Antiferromagnetic spin-1 bosons on the honeycomb lattice at filling 1/2

Each site of the infinite honeycomb lattice holds any number of spin-1 bosons, with Cartesian components a, b, c, total number n and total spin S. A site has 3 neighbours.
H = −Σ_⟨ij⟩ K_ij + Σ u_i, with K_ij = a_i†a_j + b_i†b_j + c_i†c_j + h.c. and u = n(n − 1) + ½(S² − 2n).
Bound e, the lowest energy per site at mean density ⟨n⟩ = 1/2.

Bounds and percentage ranges are rounded outwards (lower ends down, upper ends up). Gaps and other percentages come from the printed numbers.

Anderson's bound writes H as a sum of overlapping cluster Hamiltonians h, each at least its lowest level. A chemical potential handles the density: replacing u by v = u + 3n shifts e by 1.5. Each h conserves N = Σ n, so small N can be diagonalized (levels at or near the minimum are rounded down, to certified floors). For the tail of large N, h is bounded by a sum of one-site floors, since ±K_ij ≤ n_i + n_j, and S² ≥ 0 gives u ≥ −2n + n².
A bond has h = −K₁₂ + (1/3)(v₁ + v₂). For N = 0…3 the lowest levels are 0, −0.0001, −0.0001, 0.582. For whole n the floor is (1/3)n² − (2/3)n ≥ 0.6n − 1.2 on each end, so h ≥ 0.6N − 2.4, which is at least 0 from N = 4 on. So e ≥ −1.5 + 3/2 × (−0.0001) ≥ −1.501.

Trial states bound e from above. The best Gutzwiller product of one-site states that was found has probabilities P(0), P(1), … ≈ 0.578, 0.351, 0.066, 0.005, <0.001, … with a condensate amplitude of 0.69. From its unrounded amplitudes, on-site energy 0.1183 and hopping −1.4468 give e ≤ −1.328. Products of clusters of 2 sites, holding 1/3 of the bonds, give −1.334.

In the table, a cluster's bonds first have equal weights within a class, each with its share of its ends. Then each u, n and bond gets its own weight. The chemical potential is optimized for every entry. Sectors up to the listed N are certified one by one, on symmetric states, which hold the lowest level by Perron–Frobenius. A star is all the bonds at one site. Gaps from the reweighted bounds to −1.334 are relative to T = 1.45, the size of the hopping energy in the cluster product.
clusters | sites | N ≤ | states in the largest sector | e ≥ (equal) | e ≥ (reweighted) | gap | seconds
bonds | 2 | 11 | 2184 | −1.501 | −1.501 | 12% | 0.1
pairs of adjacent bonds | 3 | 7 | 3312 | −1.501 | −1.501 | 12% | 0.2
stars | 4 | 8 | 14472 | −1.501 | −1.501 | 12% | 0.7

At the optimum the 2-site cluster has N = 0, 1 and 2 with weights 0.44, 0.12 and 0.44, and P(n) ≈ 0.609, 0.282, 0.109, <0.001, …, against 0.576, 0.353, 0.066, 0.005, <0.001, … in the cluster product. Thus −1.501 ≤ e ≤ −1.334, and the Gutzwiller bound is too high by 0.41% to 12% of T.

With the hopping scaled by s, using reweighted bonds:
s | e ≥ | Gutzwiller e ≤
1/4 | −0.376 | −0.288
1/2 | −0.751 | −0.619
3/4 | −1.126 | −0.969
5/4 | −1.876 | −1.692
3/2 | −2.251 | −2.058
2 | −3.001 | −2.797
As e is concave in s, the true hopping energy at s = 1 is at least (−3.001 + 1.334)/1 = −1.667 and at most (−1.334 + 0.376)/0.75 < −1.277.